Ising model on the honeycomb lattice, with J₁, J₃, J₄, J₅, J₆ and J₇

The infinite honeycomb lattice consists of the integer points (x, y) with x − y not divisible by 3, with metric R² = x² + xy + y². Each site has a spin σ = ±1, and H = Σ J σᵢσⱼ, counting each pair once, with couplings labelled by symmetry class.

class | R² | example | pairs per site
1 | 1 | (1,0) to (0,1) | 3/2
3 | 4 | (−1,0) to (1,0) | 3/2
4 | 7 | (−2,0) to (0,1) | 3
5 | 9 | (−2,0) to (1,0) | 3
6 | 12 | (−2,0) to (0,2) | 3
7 | 13 | (4,0) to (0,1) | 3

Bound the ground-state energy per site, E₀, for (J₁, J₃, J₄, J₅, J₆, J₇) = (4, 2, −1, −1, 1, −1), (−3, −1, 1, −1, 1, 1), (6, 2, −1, 1, 1, 1) and (12, 7, 11, 5, 12, 3).

With spatial averages C = ⟨σᵢσⱼ⟩, the energy per site is E = (3/2)J₁C₁ + (3/2)J₃C₃ + 3J₄C₄ + 3J₅C₅ + 3J₆C₆ + 3J₇C₇. An inequality that holds in every state of a small cluster can be averaged over all the cluster's symmetry images. That makes it a linear constraint on these moments in any configuration, periodic or not. Below, a, b, c, … are the values on a cluster's sites, in order, and brackets give the classes of their pairs. Each step adds a constraint that the last optimum violates, and minimizes E again. The steps were picked from a wider search, with the final certificate known.

For (4, 2, −1, −1, 1, −1), E = 6C₁ + 3C₃ − 3C₄ − 3C₅ + 3C₆ − 3C₇. Term by term, E ≥ −21 at the moments (C₁, C₃, C₄, C₅, C₆, C₇) = (−1, −1, 1, 1, −1, 1).
On the triangle a (1,0), b (4,0), c (0,1) [ac in class 1; ab in 5; bc in 7], ⟨(a−b+c)²⟩ = 3 + 2C₁ − 2C₅ − 2C₇ ≥ 1, as the sum is odd, so L₁ = 1 + C₁ − C₅ − C₇ ≥ 0. It was −2 at the last optimum; now linear programming gives E ≥ −15 at (−1, −1, 1, 1, −1, −1).
On the triangle a (1,−1), b (−2,0), c (0,2) [ab, ac in 4; bc in 6], (b+c−a)² ≥ 1 gives L₂ = 1 − 2C₄ + C₆ ≥ 0. It was −2; now E ≥ −12 at (−1, −1, 0, 1, −1, −1).
On (−1,0), (1,0), (1,2) [ab, bc in 3; ac in 6], (a+b+c)² ≥ 1 gives L₃ = 1 + 2C₃ + C₆ ≥ 0. It was −2; now E ≥ −9 at (−1, −1, 1, 1, 1, −1).
On (−2,0), (1,0), (0,1) [bc in 1; ac in 4; ab in 5], (b+c−a)² ≥ 1 gives L₄ = 1 + C₁ − C₄ − C₅ ≥ 0. It was −2, but (−1, −1, 1, −1, 1, 1) still reaches −9.
On (−1,0), (1,0), (2,0) [bc in 1; ab in 3; ac in 5], (a+b+c)² ≥ 1 gives L₅ = 1 + C₁ + C₃ + C₅ ≥ 0. It was −2, but (−1, 0, 0, 0, −1, 0) still reaches −9.
On (2,−2), (−2,0), (0,2) [all pairs in class 6], (a+b+c)² ≥ 1 gives L₆ = 1 + 3C₆ ≥ 0. It was −2; now E ≥ −8 at (−2/3, −1/3, 1/3, 0, −1/3, 1/3).
On the parallelogram a (2,0), b (−1,1), c (0,1), d (1,0) [bc, cd, da in 1; ab in 4], one of a = b, b ≠ c, c ≠ d, d ≠ a must fail. Their failure rates obey (1 − C₄)/2 + 3(1 + C₁)/2 ≥ 1, or L₇ = 2 + 3C₁ − C₄ ≥ 0. It was −1/3; now E ≥ −23/3 at (−5/9, −1/3, 1/3, 1/9, −1/3, 1/3).
On a (1,0), b (2,0), c (−1,1), d (0,2), e (1,2) [ab, de in 1; ac, ad, be, cd in a further class 2, with R² = 3; ae, bd in 3; bc, ce in 4], ⟨(a+b−c+d+e)²⟩ = 5 + 4C₁ + 4C₃ − 4C₄ ≥ 1, so L₈ = 1 + C₁ + C₃ − C₄ ≥ 0. It was −2/9; now E ≥ −7 at (−2/3, −1/3, 0, 1/3, −1/3, 0).
The certificate is E + 7 = 3L₁ + L₆ + 3L₈, in which no term is negative. From above, a search of periodic cells suggests σ = −1 only where 7x − y ≡ 1, 2, 5, 7, 11, 16, 20, 22 mod 24 (16-site cell). Per cell 20 of 24, 16 of 24, 24 of 48, 24 of 48, 32 of 48 and 16 of 48 pairs are antiparallel, and the moments are (−2/3, −1/3, 0, 0, −1/3, 1/3), so E₀ = −7.
Relative to the ordering energy (a uniformly random configuration’s energy minus this one’s), 7, the gap went 200%, 114%, 71%, 29%, 29%, 29%, 14%, 9.5%, 0, and dropping one constraint reopens it to 57% (L₁), 14% (L₆) or 9.5% (L₈). The simpler choice of σ = −1 only where 7x − y ≡ 1, 2, 5, 7, 11, 13, 17 mod 21 (14-site cell) has moments (−13/21, −5/21, 1/7, −1/7, −1/3, 1/3), so the certificate's nonzero term is L₁ = 4/21, and it lies 3·(4/21) = 4/7 above the lower bound.

For (−3, −1, 1, −1, 1, 1), E = −(9/2)C₁ − (3/2)C₃ + 3C₄ − 3C₅ + 3C₆ + 3C₇. With L₁ to L₈, E ≥ −16 at (1, 1, −1, 1, −1/3, −1).
On the sites of L₁, (b+c−a)² ≥ 1 gives L₉ = 1 − C₁ − C₅ + C₇ ≥ 0. It was −2; now E ≥ −10 at (1, 1, −1, 1, −1/3, 1).
On the sites of L₂, (a+b+c)² ≥ 1 gives L₁₀ = 1 + 2C₄ + C₆ ≥ 0. It was −4/3; now E ≥ −8 at (1, 1, −1/3, 1, −1/3, 1).
On the sites of L₃, (a−b+c)² ≥ 1 gives L₁₁ = 1 − 2C₃ + C₆ ≥ 0. It was −4/3; now E ≥ −7 at (1, 1/3, −1/3, 1, −1/3, 1).
On the sites of L₄, (a−b+c)² ≥ 1 gives L₁₂ = 1 − C₁ + C₄ − C₅ ≥ 0. It was −4/3, but (1, 1/3, −1/3, −1/3, −1/3, −1/3) still reaches −7.
On the sites of L₅, (a−b+c)² ≥ 1 gives L₁₃ = 1 − C₁ − C₃ + C₅ ≥ 0. It was −2/3; now E ≥ −13/2 at (2/3, 1/3, −1/3, 0, −1/3, −1/3).
On the parallelogram a (2,0), b (1,0), c (0,1), d (−1,1) [ab, bc, cd in 1; da in 4], one of a = b, b = c, c = d, d ≠ a must fail. Their failure rates obey 3(1 − C₁)/2 + (1 + C₄)/2 ≥ 1, or L₁₄ = 2 − 3C₁ + C₄ ≥ 0. It was −1/3; now E ≥ −19/3 at (5/9, 1/3, −1/3, 1/9, −1/3, −1/3).
On a (2,−2), b (1,0), c (4,0), d (0,1), e (1,2) [bd in 1; ab, de in 2; be in 3; ad, ce in 4; bc in 5; ac in 6; ae, cd in 7], ⟨(a−b+c+d+e)²⟩ = 5 − 2C₁ − 2C₃ + 4C₄ − 2C₅ + 2C₆ + 4C₇ ≥ 1, so L₁₅ = 2 − C₁ − C₃ + 2C₄ − C₅ + C₆ + 2C₇ ≥ 0. It was −2/3; now E ≥ −52/9 at (17/27, 1/3, −1/9, 7/27, −1/3, −1/9).
On a (1,0), b (2,0), c (4,0), d (0,1), e (3,1) [ab, ad, ce in 1; bd, be in 2; bc in 3; ae in 4; ac, de in 5; cd in 7], ⟨(b+c+d−a−e)²⟩ = 5 − 6C₁ + 2C₃ + 2C₄ − 4C₅ + 2C₇ ≥ 1, so L₁₆ = 2 − 3C₁ + C₃ + C₄ − 2C₅ + C₇ ≥ 0. It was −8/27; now E ≥ −11/2 at (2/3, 1/3, 0, 0, −1/3, −1/3).
The certificate is E + 11/2 = (7/16)L₆ + (3/16)L₉ + (3/4)L₁₁ + (3/16)L₁₄ + (15/16)L₁₅ + (15/16)L₁₆. Take σ = −1 only where x + y ≡ 0, 1, 2, 3 mod 8 (16-site cell). Per cell 4 of 24, 8 of 24, 24 of 48, 24 of 48, 32 of 48 and 32 of 48 pairs are antiparallel, which matches the optimum, so E₀ = −11/2.
Relative to the ordering energy, 11/2, the gap went 191%, 82%, 45%, 27%, 27%, 18%, 15%, 5.1%, 0, and dropping one constraint reopens it to 15% (L₆), 9.1% (L₁₁), 15% (L₁₅) or 5.1% (L₁₆). Dropping just L₉ or L₁₄ costs nothing. As C₅ = (1/8)L₆ + (5/8)L₉ − (1/2)L₁₁ + (5/8)L₁₄ + (1/8)L₁₅ − (7/8)L₁₆, any configuration within ε of E₀ has −(14/15)ε ≤ C₅ ≤ (10/3)ε.

For (6, 2, −1, 1, 1, 1), E = 9C₁ + 3C₃ − 3C₄ + 3C₅ + 3C₆ + 3C₇. With L₁ to L₁₆, E ≥ −34/3 at (−5/9, −1/9, 1/3, −1/3, −1/3, −1).
On (4,0), (0,1), (0,2) [bc in 1; ac in 6; ab in 7], (a+b+c)² ≥ 1 gives L₁₇ = 1 + C₁ + C₆ + C₇ ≥ 0. It was −8/9; now E ≥ −66/7 at (−3/7, 1/7, 5/7, −5/7, 3/7, −1).
On (0,−2), (1,0), (2,0) [bc in 1; ab in 4; ac in 6], (b+c−a)² ≥ 1 gives L₁₈ = 1 + C₁ − C₄ − C₆ ≥ 0. It was −4/7; now E ≥ −9 at (−1/2, 0, 1/2, −1/2, 0, −1/2).
On a (3,−2), b (0,−1), c (−1,0), d (2,1), e (1,2) [bc, de in 1; ab, ad in 4; ac, ae, bd, ce in 6; be, cd in 7], ⟨(b+c+d+e−a)²⟩ = 5 + 4C₁ − 4C₄ + 4C₇ ≥ 1, so L₁₉ = 1 + C₁ − C₄ + C₇ ≥ 0. It was −1/2; now E ≥ −26/3 at (−5/9, −1/9, 1/3, −1/3, −1/3, −1/9).
On a (1,−1), b (4,−1), c (1,0), d (4,0), e (0,1), f (0,2), add these lines, whose means follow the arrows:
  ac + bd + ce + ef → 4C₁
  bc − af → 0, in class 4
  cd → C₅
  be + df → 2C₆
  bf + de → 2C₇
Over 2⁶ states the least sum is −3, so L₂₀ = 3 + 4C₁ + C₅ + 2C₆ + 2C₇ ≥ 0. It was −4/9; now E ≥ −138/17 at (−9/17, −1/17, 7/17, −7/17, −3/17, −1/17).
On (0,1), (3,1), (0,4) [all pairs in class 5], (a+b+c)² ≥ 1 gives L₂₁ = 1 + 3C₅ ≥ 0. It was −4/17; now E ≥ −8 at (−5/9, −1/9, 1/3, −1/3, −1/3, 1/9).
The certificate is E + 8 = 3L₈ + (3/2)L₂₀ + (1/2)L₂₁. Take σ = −1 only where x − y ≡ 0, 1 mod 4 (8-site cell). Per cell 8 of 12, 8 of 12, 8 of 24, 16 of 24, 16 of 24 and 16 of 24 pairs are antiparallel, and the moments are (−1/3, −1/3, 1/3, −1/3, −1/3, −1/3), so E₀ = −8.
Relative to the ordering energy, 8, the gap went 42%, 18%, 13%, 8.3%, 1.5%, 0, and dropping one constraint reopens it to 5.7% (L₈), 8.3% (L₂₀) or 1.5% (L₂₁). The simpler choice of σ = −1 only where x − y ≡ 2 mod 3 (2-site cell) has moments (−1, −1, −1, 1, 1, −1), so the certificate's nonzero term is L₂₁ = 4, and it lies (1/2)·4 = 2 above the lower bound.

For (12, 7, 11, 5, 12, 3), E = 18C₁ + (21/2)C₃ + 33C₄ + 15C₅ + 36C₆ + 9C₇. With L₁ to L₂₁, E ≥ −81/2 at (−1/3, −1/3, −1/3, −1/3, −1/3, −1/3).
On the sites of L₁₉, ⟨(a+b+c+d+e)²⟩ = 5 + 4C₁ + 4C₄ + 8C₆ + 4C₇ ≥ 1, so L₂₂ = 1 + C₁ + C₄ + 2C₆ + C₇ ≥ 0. It was −2/3; now E ≥ −69/2 at (−1/3, −1/3, −1/3, −1/3, −1/3, 1/3).
On a (2,−2), b (3,−2), c (0,−1), d (1,−1), e (3,−1), f (−1,0), g (1,0), k (2,0), l (−1,1), m (0,1), o (2,1), p (0,2), r (1,2), add:
  ab + ad + be + cd + cf + ek + fl + ko + lm + mp + or + pr − (dg + gk + gm) → 9C₁
  ak + cm + de + dl + kp + mo − (bg + fg + gr) → 3C₃
  af + am + bc + bo + ck + do + dp + em + er + fp + kl + lr → 12C₄
  2(al + ao + ce + cp + ep + lo) + bm + dr + fk → 15C₅
  2(ap + co + el) + bf + br + fr → 9C₆
  ar + bl + bp + cr + ef + fo → 6C₇
  2(ac + ae + cl + eo + lp + op) − 2(ag + cg + eg + gl + go + gp) → 0, in class 2
Over 2¹³ states the least sum is −10, so L₂₃ = 10 + 9C₁ + 3C₃ + 12C₄ + 15C₅ + 9C₆ + 6C₇ ≥ 0. It was −4; now E ≥ −695/22 at (−17/33, −1/3, −1/3, −1/33, −1/3, 17/33).
On the sites of L₂₃, add:
  3(ab + be + cf + fl + or + pr) + ad + cd + ek + ko + lm + mp − 3(dg + gk + gm) → 15C₁
  9(bg + fg + gr) + ak + cm + de + dl + kp + mo → 33C₃
  3(af + bc + bo + er + fp + lr) + am + ck + do + dp + em + kl → 24C₄
  2(al + ao + ce + cp + ep + lo) − (bm + dr + fk) → 9C₅
  14(bf + br + fr) + 2(ap + co + el) → 48C₆
  3(ar + bl + bp + cr + ef + fo) → 18C₇
  2(ac + ae + cl + eo + lp + op) − 2(bd + bk + df + fm + kr + mr) → 0, in class 2
Over 2¹³ states the least sum is −33, so L₂₄ = 11 + 5C₁ + 11C₃ + 8C₄ + 3C₅ + 16C₆ + 6C₇ ≥ 0. It was −8/33; now E ≥ −1823/58 at (−15/29, −9/29, −1/3, −1/29, −1/3, 15/29).
On a (2,−3), b (0,−2), c (2,−2), d (0,−1), e (1,−1), f (3,−1), g (4,−1), k (1,0), l (2,0), m (−1,1), o (0,1), p (2,1), r (3,1), s (−2,2), t (0,2), u (−1,3), add:
  4(ac + bd + fg + ms + pr + tu) + 2(ek + kl + ko) + ce + de + fl + lp + mo + ot → 36C₁
  2(cl + do + ef + em + lt + op) + ad + bc + fr + gp + mu + st → 18C₃
  6(ak + bk + co + dl + ep + et + fo + gk + kr + ks + ku + lm) + 4(af + bm + cg + ds + pu + rt) → 96C₄
  3(cm + cp + df + dt + ft + mp) → 18C₅
  8(ag + ao + bl + bs + er + eu + go + ls + ru) + 3(ct + dp + fm) → 81C₆
  3(cd + cf + dm + fp + mt + pt) + ab + gr + su − (ck + dk + el + eo + fk + km + kp + kt + lo) − 2(ae + be + gl + lr + os + ou) → 0, in class 2
Over 2¹⁶ states the least sum is −63, so L₂₅ = 21 + 12C₁ + 6C₃ + 32C₄ + 6C₅ + 27C₆ ≥ 0. It was −604/87; now E ≥ −273/10 at (−19/35, −1/3, −3/35, −13/105, −1/3, 31/105).
On a cluster of 16 sites, optimized weights (not listed), checked on all 2¹⁶ states, give L₂₆ = 109 + 66C₁ + 30C₃ + 162C₄ + 36C₅ + 141C₆ ≥ 0. It was −76/35; now E ≥ −2038/75 at (−19/225, −56/225, −4/15, −4/25, −1/3, 4/225).
The certificate is E + 2038/75 = (223/400)L₆ + (12/5)L₂₂ + (259/400)L₂₃ + (181/400)L₂₄ + (61/200)L₂₅ + (7/120)L₂₆. Take σ = −1 only at (2,−2), (0,−1), (3,−1), (1,0), (4,0), (−1,1), (0,1), (1,2), (4,2), (−1,3), (2,3), (0,4), (3,4), (0,5), (1,5), (1,6), with periods (6,0), (−4,8) (32-site cell). Per cell 36 of 48, 32 of 48, 48 of 96, 56 of 96, 64 of 96 and 40 of 96 pairs are antiparallel, and the moments are (−1/2, −1/3, 0, −1/6, −1/3, 1/6), so −2038/75 ≤ E₀ ≤ −51/2. The gap, (61/200)·3 + (7/120)·13 = 251/150, comes from L₂₅ = 3 and L₂₆ = 13. The search did not close it.
Relative to the ordering energy, 51/2, the gap went 59%, 35%, 24%, 23%, 7.1%, 6.6%, and dropping one constraint widens it to 8.0% (L₆), 13% (L₂₂), 22% (L₂₃), 8.6% (L₂₄), 6.7% (L₂₅) or 7.1% (L₂₆). The simpler choice of σ = −1 only where 4x − y ≡ 1, 2, 5, 8, 11, 14, 17, 22, 25, 28, 31, 34 mod 36 (24-site cell) has moments (−5/9, −1/3, 0, −1/9, −1/3, 2/9), so the certificate's nonzero terms are L₂₃ = 2/3, L₂₄ = 2/9, L₂₅ = 8/3 and L₂₆ = 34/3, and it lies (259/400)·(2/3) + (181/400)·(2/9) + (61/200)·(8/3) + (7/120)·(34/3) = 301/150 above the lower bound.

The searches whose results were kept took 3 s.